Order of two Bloch levels at k = (0, 1, 0) in a body-centred orthorhombic lattice with space group I222

A particle in the infinite continuum has H = −∇² + V, with

V = 0.2 C₁ − 0.3 C₂ + 0.2 C₃
C₁ = cos y cos z
C₂ = cos x cos z
C₃ = sin x sin 2y sin z

The coordinates are the phases bᵢ·r of the conventional cell's reciprocal basis, so ∇² = ∂x² + 0.75∂y² + 1.25∂z², with energies in units of ħ²b₁²/2m. Reciprocal vectors G = (h, j, l) have integer entries with h + j + l even, and |G|² = h² + 0.75j² + 1.25l².

At Bloch vector k = (0, 1, 0), sector A is even under (x, y, z) → (−x, −y, z) and (−x, y, −z). Sector B is even under (−x, y, −z), and odd under (−x, −y, z). Bound their lowest levels, E_A and E_B, and Δ = E_B − E_A.

Bounds are rounded outwards (lower ones down, upper ones up). Percentages and bounds on Δ come from the printed numbers.

Term by term V ≥ −(0.2×1 + 0.3×1 + 0.2×1) = −0.7, and subdividing the cell proves V ≥ v = −0.501.

Sector A has symmetrized waves of kinetic energy 0.75, 1, 1.25, …, of which ten are needed.

function | kinetic energy t | mean square
f₁ = cos y | 0.75 | 1/2
f₂ = cos x | 1 | 1/2
f₃ = cos z | 1.25 | 1/2
f₄ = cos x cos y cos z | 3 | 1/8
f₅ = sin x sin y sin z | 3 | 1/8
f₆ = cos 2y cos z | 4.25 | 1/4
f₇ = cos y cos 2z | 5.75 | 1/4
f₈ = cos x cos 2z | 6 | 1/4
f₉ = sin x sin 3y sin z | 9 | 1/8
f₁₀ = sin x sin 2y sin 2z | 9 | 1/8

C₁f₁ = (1/2) f₃ + (1/2) f₆
C₂f₁ = f₄
C₃f₁ = (1/2) f₅ + (1/2) f₉
Vf₁ = 0.1 f₃ − 0.3 f₄ + 0.1 f₅ + 0.1 f₆ + 0.1 f₉
C₁f₃ = (1/2) f₁ + (1/2) f₇
C₂f₃ = (1/2) f₂ + (1/2) f₈
C₃f₃ = (1/2) f₁₀
Vf₃ = 0.1 f₁ − 0.15 f₂ + 0.1 f₇ − 0.15 f₈ + 0.1 f₁₀

So f₁ has energy θ = 0.75, and squared couplings (after normalization) w₃ = 0.1² = 0.01, w₄ = 0.3²/4 = 0.0225, w₅ = 0.1²/4 = 0.0025, w₆ = 0.1²/2 = 0.005 and w₉ = 0.1²/4 = 0.0025. Orthogonal to f₁ and f₃, H ≥ t + v ≥ 1 − 0.501 = 0.499. So E = 0.468 is a lower bound if the Schur complement of H − E on f₁ and f₃ is nonnegative. Each other function lowers that by at most the product of its couplings over t + v − E, which leaves 1/2 × [[a, b], [b, c]], with
a = 0.282 − 0.025/2.031 − 0.005/3.281 − 0.0025/8.031 ≥ 0.2678
c = 0.782 − 0.0225/0.031 − 0.005/4.781 − 0.01125/5.031 − 0.0025/8.031 ≥ 0.0526
b = 0.1
As a > 0 and ac ≥ b², E_A ≥ 0.468. From above, f₁ + u f₃ has energy (0.75 + 0.2 u + 1.25 u²)/(1 + u²), and u = −0.19 gives E_A ≤ 0.731.

Sector B starts at t = 0.75, 3, 3, …, of which twelve are needed.

function | t | mean square
g₁ = sin y | 0.75 | 1/2
g₂ = sin x cos y sin z | 3 | 1/8
g₃ = cos x sin y cos z | 3 | 1/8
g₄ = cos x sin 2y | 4 | 1/4
g₅ = sin 2y cos z | 4.25 | 1/4
g₆ = cos 2x sin y | 4.75 | 1/4
g₇ = sin y cos 2z | 5.75 | 1/4
g₈ = sin x cos 3y sin z | 9 | 1/8
g₉ = cos x sin 2y cos 2z | 9 | 1/8
g₁₀ = sin 2x cos y sin 2z | 9.75 | 1/8
g₁₁ = cos 2x sin y cos 2z | 9.75 | 1/8
g₁₂ = sin 2x cos 3y sin 2z | 15.75 | 1/8

C₁g₁ = (1/2) g₅
C₂g₁ = g₃
C₃g₁ = (1/2) g₂ − (1/2) g₈
Vg₁ = 0.1 g₂ − 0.3 g₃ + 0.1 g₅ − 0.1 g₈
C₁g₃ = (1/4) g₄ + (1/4) g₉
C₂g₃ = (1/4) g₁ + (1/4) g₆ + (1/4) g₇ + (1/4) g₁₁
C₃g₃ = (1/8) g₁₀ − (1/8) g₁₂
Vg₃ = −0.075 g₁ + 0.05 g₄ − 0.075 g₆ − 0.075 g₇ + 0.05 g₉ + 0.025 g₁₀ − 0.075 g₁₁ − 0.025 g₁₂

Here θ = 0.75, and w₂ = 0.1²/4 = 0.0025, w₃ = 0.3²/4 = 0.0225, w₅ = 0.1²/2 = 0.005 and w₈ = 0.1²/4 = 0.0025. Keeping g₁ and g₃, with E = 0.7366 below 3 − 0.501:
a = 0.0134 − 0.0025/1.7624 − 0.005/3.0124 − 0.0025/7.7624 ≥ 0.00999
c = 0.56585 − 0.00125/2.7624 − 0.0028125/3.5124 − 0.0028125/4.5124 − 0.000625/7.7624 − 0.0015625/8.5124 − (1/6400)/14.5124 ≥ 0.56369
b = −0.075
As a > 0 and ac ≥ b², E_B ≥ 0.7366. From above, g₁ + u g₃ has energy (0.75 − 0.15 u + 0.75 u²)/(1 + 0.25 u²), and u = 0.13 gives E_B ≤ 0.7401.

So far 0.0056 ≤ Δ ≤ 0.2721, which already puts A lower. Now let P project on a sector's n functions of least kinetic energy, listed above or not. Ritz's upper bound ignores the rest. Schur's lower bound keeps the couplings to them, but lowers V to −0.501 among them. Aronszajn's lowers W = V + 0.501 ≥ 0 to WP(PWP)⁻¹PW, and also bounds the second level, which Temple's inequality needs.

sector | n | Ritz (upper) | Schur | Aronszajn | Temple | (upper − best lower)/splitting | time
A | 1 | 0.75 | 0.49 | 0.49 | no bound | 1092% | 3 ms
A | 3 | 0.728 | 0.709 | 0.710 | 0.555 | 76% | 3 ms
A | 7 | 0.71400 | 0.71330 | 0.71332 | 0.69496 | 2.9% | 4 ms
A | 19 | 0.7133685 | 0.7133617 | 0.7133617 | 0.7130904 | 0.029% | 5 ms
A | 44 | 0.71336217 | 0.71336208 | 0.71336208 | 0.71335614 | 0.00038% | 8 ms
B | 1 | 0.750 | 0.733 | 0.734 | 0.731 | 67% | 5 ms
B | 3 | 0.7390 | 0.7369 | 0.7369 | 0.7355 | 8.8% | 4 ms
B | 7 | 0.73750 | 0.73715 | 0.73715 | 0.73633 | 1.5% | 4 ms
B | 16 | 0.7371826 | 0.7371769 | 0.7371769 | 0.7371603 | 0.024% | 4 ms
B | 37 | 0.73717732 | 0.73717724 | 0.73717724 | 0.73717675 | 0.00034% | 7 ms

Hence 0.02381507 ≤ Δ ≤ 0.02381524, and A is lower. Among all the levels at this k (uncertified), E_A is band 1 and E_B is band 2.

First-order perturbation theory gives Δ = 0, missing the splitting. Second order gives 0.75 − 0.01/0.5 − 0.025/2.25 − 0.005/3.5 − 0.0025/8.25 ≈ 0.7171573 for A, which is provably too high, by about 16% of |Δ|. For B it gives 0.75 − 0.025/2.25 − 0.005/3.5 − 0.0025/8.25 ≈ 0.7371573, which is provably too low, by about 0.084% of |Δ|.

Against E_B ≈ 0.7371772 (from a more precise calculation), at n = 7 the Ritz value, 0.7374988, is 0.0003216 too high and the Schur bound, 0.7371556, is 0.0000216 too low. The omitted part of the state has mean kinetic energy 8.8 and mean potential 0.01 (uncertified), where the bound assumes −0.501. Giving every omitted function the least of their kinetic energies, 5.75, makes the Schur bound 0.7369171, which multiplies its error by 12. Using the floor −0.7 instead makes the Schur bound 0.7371463, which multiplies its error by 1.4.